Effective mass along ∇x from the ground state's density, in a tetragonal lattice with space group P4/n

In the infinite continuum, H = −∇² + (∇²√ρ)/√ρ has ground state √ρ, where

ρ = 1 + 0.6 C₁ − 0.3 C₂
C₁ = sin x sin y cos z
C₂ = sin(2x + y) sin z + sin(x − 2y) sin z

The coordinates are the phases of the reciprocal basis vectors, in which ∇² = ∂x² + ∂y² + 0.75∂z². For small k along ∇x the lowest band is φ|k|². Bound φ = m/m*, which is also a mean-field condensate's superfluid fraction at this density.

Bounds and percentage ranges are rounded outwards (lower limits down, upper ones up). Percentages come from the printed numbers.

For periodic u, the state √ρ exp(iκ(x + u)) has energy κ²J, where J = ⟨ρ|∇(x + u)|²⟩ is a mean over the cell. The best u is exact to order κ², so φ = min J. Subdividing the cell proves 0.15 ≤ ρ ≤ 1.85, so φ ≥ 0.15. By Cauchy–Schwarz, any conserved current also gives a lower bound. A uniform one gives φ ≥ 1/⟨1/ρ⟩ ≥ 0.89, and straight streamlines (Leggett) the mean of each line's harmonic mean, φ ≥ 0.89. At fixed x, ρ averages to 1, so no u(x) improves on φ ≤ 1.

Any u has a residual r = ∇·ρ∇(x + u), and correcting it would lower J by exactly ⟨r (−∇·ρ∇)⁻¹ r⟩. Replacing ρ there by its extremes puts the minimum between J − R/0.15 and J − R/1.85, where R = ⟨r (−∇²)⁻¹ r⟩. These 28 waves are needed, with −∇²f = tf:

wave | t | mean square
f₁ = sin(x + y) cos z | 2.75 | 1/4
f₂ = sin(x − y) cos z | 2.75 | 1/4
f₃ = cos(2x + y) sin z | 5.75 | 1/4
f₄ = cos(x − 2y) sin z | 5.75 | 1/4
f₅ = sin 2x | 4 | 1/2
f₆ = cos x sin 2z | 4 | 1/4
f₇ = sin 2y | 4 | 1/2
f₈ = cos y sin 2z | 4 | 1/4
f₉ = sin 2x cos 2z | 7 | 1/4
f₁₀ = sin 2y cos 2z | 7 | 1/4
f₁₁ = sin(2x + 2y) | 8 | 1/2
f₁₂ = cos(2x − y) sin 2z | 8 | 1/4
f₁₃ = sin(2x − 2y) | 8 | 1/2
f₁₄ = cos(x + 2y) sin 2z | 8 | 1/4
f₁₅ = sin(3x − y) | 10 | 1/2
f₁₆ = sin(x + 3y) | 10 | 1/2
f₁₇ = sin(2x + 2y) cos 2z | 11 | 1/4
f₁₈ = sin(2x − 2y) cos 2z | 11 | 1/4
f₁₉ = cos 3x sin 2z | 12 | 1/4
f₂₀ = cos 3y sin 2z | 12 | 1/4
f₂₁ = sin(3x − y) cos 2z | 13 | 1/4
f₂₂ = sin(x + 3y) cos 2z | 13 | 1/4
f₂₃ = cos(3x + 2y) sin 2z | 16 | 1/4
f₂₄ = cos(2x − 3y) sin 2z | 16 | 1/4
f₂₅ = sin(4x + 2y) | 20 | 1/2
f₂₆ = sin(2x − 4y) | 20 | 1/2
f₂₇ = sin(4x + 2y) cos 2z | 23 | 1/4
f₂₈ = sin(2x − 4y) cos 2z | 23 | 1/4

∇x·∇C₁ = 0.5 f₁ − 0.5 f₂ and ∇x·∇C₂ = 2 f₃ + f₄. So u = 0 has r = 0.3 f₁ − 0.3 f₂ − 0.6 f₃ − 0.3 f₄ and R = 0.3²×(1/4)/2.75 + 0.3²×(1/4)/2.75 + 0.6²×(1/4)/5.75 + 0.3²×(1/4)/5.75 ≈ 0.03593, giving 0.760 ≤ φ ≤ 0.981, which gains nothing from below. Next vary u in f₁, f₂, f₃ and f₄.

−∇·(C₁∇f₁) = (1/4) f₅ + (1/4) f₇ + (7/16) f₉ + (7/16) f₁₀ − (1/2) f₁₁ − (11/16) f₁₇
−∇·(C₂∇f₁) = (1/8) f₆ − (5/8) f₁₂ + (9/8) f₂₀ − (13/8) f₂₃
−∇·(C₁∇f₂) = −(1/4) f₅ + (1/4) f₇ − (7/16) f₉ + (7/16) f₁₀ + (1/2) f₁₃ + (11/16) f₁₈
−∇·(C₂∇f₂) = (1/8) f₈ + (5/8) f₁₄ − (9/8) f₁₉ − (13/8) f₂₄
−∇·(C₁∇f₃) = −(7/16) f₆ + (11/16) f₁₄ + (15/16) f₁₉ − (19/16) f₂₃
−∇·(C₂∇f₃) = (5/4) f₁₅ − (5/4) f₁₆ − (13/8) f₂₁ + (13/8) f₂₂ + (5/2) f₂₅ − (23/8) f₂₇
−∇·(C₁∇f₄) = (7/16) f₈ − (11/16) f₁₂ − (15/16) f₂₀ + (19/16) f₂₄
−∇·(C₂∇f₄) = (5/4) f₁₅ + (5/4) f₁₆ − (13/8) f₂₁ − (13/8) f₂₂ + (5/2) f₂₆ − (23/8) f₂₈

With coefficients c₁, c₂, c₃ and c₄, J = 1 − 0.15 c₁ + 0.15 c₂ + 0.3 c₃ + 0.15 c₄ + 0.6875 c₁² + 0.6875 c₂² + 1.4375 c₃² + 1.4375 c₄². Near its minimum, u = 0.11 f₁ − 0.11 f₂ − 0.1 f₃ − 0.05 f₄ has J ≈ 0.9641 and
r = −0.0025 f₁ + 0.0025 f₂ − 0.025 f₃ − 0.0125 f₄ − 0.033 f₅ − 0.022125 f₆ + 0.009 f₈ − 0.05775 f₉ + 0.033 f₁₁ − 0.04125 f₁₂ + 0.033 f₁₃ + 0.020625 f₁₄ − 0.05625 f₁₅ + 0.01875 f₁₆ + 0.045375 f₁₇ + 0.045375 f₁₈ + 0.093375 f₁₉ + 0.009 f₂₀ + 0.073125 f₂₁ − 0.024375 f₂₂ − 0.124875 f₂₃ + 0.08925 f₂₄ − 0.075 f₂₅ − 0.0375 f₂₆ + 0.08625 f₂₇ + 0.043125 f₂₈.
Then R ≈ 0.00174 (its largest parts being 14% from f₂₃, 10% from f₁₉ and 9.1% from f₁₅), so 0.952 ≤ φ ≤ 0.964. The best u has the symmetry of ∇x·∇ρ, and all such waves up to a cutoff give:

symmetrized waves in u | J ≤ | φ ≥ | φ ≤ | width/(1 − φ) | time
18 with t ≤ 5.75 | 0.9639 | 0.9530 | 0.9631 | 27% | 1 ms
44 with t ≤ 10.75 | 0.9634 | 0.9556 | 0.9628 | 19% | 2 ms
102 with t ≤ 19.75 | 0.9625 | 0.9597 | 0.9623 | 6.8% | 3 ms
226 with t ≤ 32 | 0.96200 | 0.96176 | 0.96198 | 0.58% | 6 ms
366 with t ≤ 45 | 0.961968 | 0.961877 | 0.961961 | 0.22% | 11 ms

So 1.039543 ≤ m*/m ≤ 1.039634. The table's percentages take 1 − φ as 0.038039. Second order in ρ − 1 gives 1 − 0.03593, which is provably too high, by 5.5% to 5.8% of 1 − φ. Along ∇z, φ lies in [0.9806, 0.9807], so that direction is lighter.

Changing the modulation gives:

ρ | second order | certified φ
1 + 0.3 C₁ − 0.15 C₂ | 0.9910 | [0.9909, 0.9910]
1 − 0.3 C₂ | 0.9804 | [0.9797, 0.9798]
1 + 0.6 C₁ | 0.9836 | [0.9831, 0.9832]